Consistent marginals for the spin-(3/2, ½) XXZ chain with a field along z

Each cell n ∈ ℤ has spins aₙ and bₙ of lengths 3/2 and ½ (ħ = 1), and

H = Σₙ [aˣₙbˣₙ + aʸₙbʸₙ + bˣₙaˣₙ₊₁ + bʸₙaʸₙ₊₁ + 0.5 (aᶻₙbᶻₙ + bᶻₙaᶻₙ₊₁) − 0.75 (aᶻₙ + bᶻₙ)].

Bound the ground-state energy per cell, e, by requiring a cluster's density matrix to look translation invariant.

Gaps and percentages come from the printed, rounded numbers, unless stated otherwise.

On the consecutive sites b₁, a₂, b₂, a₃, b₃, a₄, b₄ (written b₁…b₄), sharing each term equally among its copies gives

K = (1/3) (aˣ₂bˣ₂ + aʸ₂bʸ₂ + aˣ₃bˣ₃ + aʸ₃bʸ₃ + aˣ₄bˣ₄ + aʸ₄bʸ₄ + bˣ₁aˣ₂ + bʸ₁aʸ₂ + bˣ₂aˣ₃ + bʸ₂aʸ₃ + bˣ₃aˣ₄ + bʸ₃aʸ₄) + (1/6) (aᶻ₂bᶻ₂ + aᶻ₃bᶻ₃ + aᶻ₄bᶻ₄ + bᶻ₁aᶻ₂ + bᶻ₂aᶻ₃ + bᶻ₃aᶻ₄) − (1/4) (aᶻ₂ + aᶻ₃ + aᶻ₄) − (3/16) (bᶻ₁ + bᶻ₂ + bᶻ₃ + bᶻ₄),

whose translates add up to H. The lowest sectors of K begin at −2.244 for total Sᶻ = 3/2 (147 states), −2.3791 for 5/2 (101) and −2.185 for 7/2 (56). So e ≥ −2.3791 (bounds are verified and rounded outwards). Averaged over translations, the true state has the same reduced density matrix (marginal) on b₁…b₃ and b₂…b₄, and minimizing ⟨K⟩ under that condition raises the bound to −2.2718. To see what matters, each row below requires one more operator to have the same mean on all its copies in the cluster. Each was picked for its gain and simplicity, from up to 13 tried at that step.

operator | copies' means in the previous optimal density matrix | e ≥ | part of the full gain so far | lost if only this row is dropped (from unrounded values)
aˣₙbˣₙ + aʸₙbʸₙ | −0.63, −0.59, −0.83 | −2.3528 | 25% | 8%
bˣₙaˣₙ₊₁ + bʸₙaʸₙ₊₁ | −0.85, −0.58, −0.51 | −2.2976 | 76% | 25%
(aᶻₙ)³ | 2.42, 2.22, 2.42 | −2.2852 | 88% | 1%
bᶻₙ | −0.29, −0.16, −0.16, −0.29 | −2.2818 | 91% | 4%
(aᶻₙ)²bᶻₙ | −0.440, −0.436, −0.488 | −2.2797 | 93% | 2%
bˣₙaᶻₙ₊₁aˣₙ₊₂ + bʸₙaᶻₙ₊₁aʸₙ₊₂ | −0.39, −0.28 | −2.2777 | 95% | 2%

The multipliers of these conditions add terms that cancel between translates. Rounded, they give the certificate

K′ = 0.6 (aˣ₂bˣ₂ + aʸ₂bʸ₂) + 0.34 (aˣ₃bˣ₃ + aʸ₃bʸ₃) + 0.06 (aˣ₄bˣ₄ + aʸ₄bʸ₄) + 0.08 (bˣ₁aˣ₂ + bʸ₁aʸ₂) + 0.64 (bˣ₂aˣ₃ + bʸ₂aʸ₃) + 0.28 (bˣ₃aˣ₄ + bʸ₃aʸ₄) + 0.16 aᶻ₂bᶻ₂ + 0.18 aᶻ₃bᶻ₃ + 0.16 aᶻ₄bᶻ₄ + 0.16 bᶻ₁aᶻ₂ + 0.18 bᶻ₂aᶻ₃ + 0.16 bᶻ₃aᶻ₄ − 0.24 aᶻ₂ − 0.27 aᶻ₃ − 0.24 aᶻ₄ − 0.24 bᶻ₁ − 0.14 bᶻ₂ − 0.29 bᶻ₃ − 0.08 bᶻ₄ − 0.02 (aᶻ₂)³ − 0.02 (aᶻ₃)³ + 0.04 (aᶻ₄)³ + 0.04 (aᶻ₂)²bᶻ₂ + 0.04 (aᶻ₃)²bᶻ₃ − 0.08 (aᶻ₄)²bᶻ₄ − 0.04 (bˣ₁aᶻ₂aˣ₃ + bʸ₁aᶻ₂aʸ₃) + 0.04 (bˣ₂aᶻ₃aˣ₄ + bʸ₂aᶻ₃aʸ₄).

The lowest sectors of K′ begin at −2.277 for total Sᶻ = 5/2, −2.2832 for 7/2 and −2.266 for 9/2. So e ≥ −2.2832. The last row's −2.2777 uses the multipliers before rounding, and the full −2.2718 uses all the conditions, in separate certificates.

Matrix-product states of bond dimension χ give e ≤ −2.249 (χ = 2), −2.2622 (χ = 4) and −2.2637 (χ = 8 to 32). The best product state found has −1.8778, so the correlation energy is about 0.3859. The table's three lower bounds impose no condition, equal means for the terms of H, and equal marginals. The gap from the third to −2.2637 is given relative to the correlation energy.

best cluster tried of each length | states | no condition | terms of H | marginals | gap | time
a₁b₁a₂ | 32 | −2.364 | −2.364 | −2.364 | 26% | 0.04 s
a₁…b₂ | 64 | −2.493 | −2.333 | −2.333 | 18% | 0.06 s
a₁…a₃ | 256 | −2.335 | −2.285 | −2.285 | 5.5% | 0.2 s
a₁…b₃ | 512 | −2.396 | −2.285 | −2.2832 | 5.1% | 0.5 s
b₁…b₄ | 1024 | −2.3791 | −2.2777 | −2.2718 | 2.1% | 4 s

Hence −2.2718 ≤ e ≤ −2.2637. The lower bound comes from the marginals on b₁…b₄, by a separate certificate that is not printed. On b₁…b₄, operators outside H close 42% of the gap left at −2.2777.

uncertified mean (a selection) | optimum on 7 spins | trial state
aˣₙbˣₙ + aʸₙbʸₙ | −0.606 | −0.592
bˣₙaˣₙ₊₁ + bʸₙaʸₙ₊₁ | −0.606 | −0.592
aᶻₙbᶻₙ | −0.313 | −0.330
bᶻₙaᶻₙ₊₁ | −0.313 | −0.330
aᶻₙ | 1.162 | 1.180
bᶻₙ | −0.166 | −0.180
(aᶻₙ)³ | 2.384 | 2.437
(aᶻₙ)²bᶻₙ | −0.467 | −0.491

The optimum has entropy 0.97 bits on b₁…b₄ but 1.34 on b₁…b₃, a drop that no translation-invariant state can have.

With coefficient g on O = aᶻₙ + bᶻₙ, equal marginals within a₁…b₃ and freshly optimized trial states with χ ≤ 16 give:

g | e ≥ | e ≤ | product state | gap | ⟨O⟩ at the optimum | in the trial state
−0.375 | −1.955 | −1.927 | −1.605 | 8.7% | 0.667 | 0.664
−0.75 | −2.2832 | −2.2637 | −1.8778 | 5.1% | 1.000 | 1.000
−1.125 | −2.659 | −2.638 | −2.258 | 5.5% | 1.000 | 1.000
−1.5 | −3.034 | −3.013 | −2.714 | 7.0% | 1.000 | 1.000
−2.25 | −3.973 | −3.945 | −3.837 | 26% | 1.393 | 1.459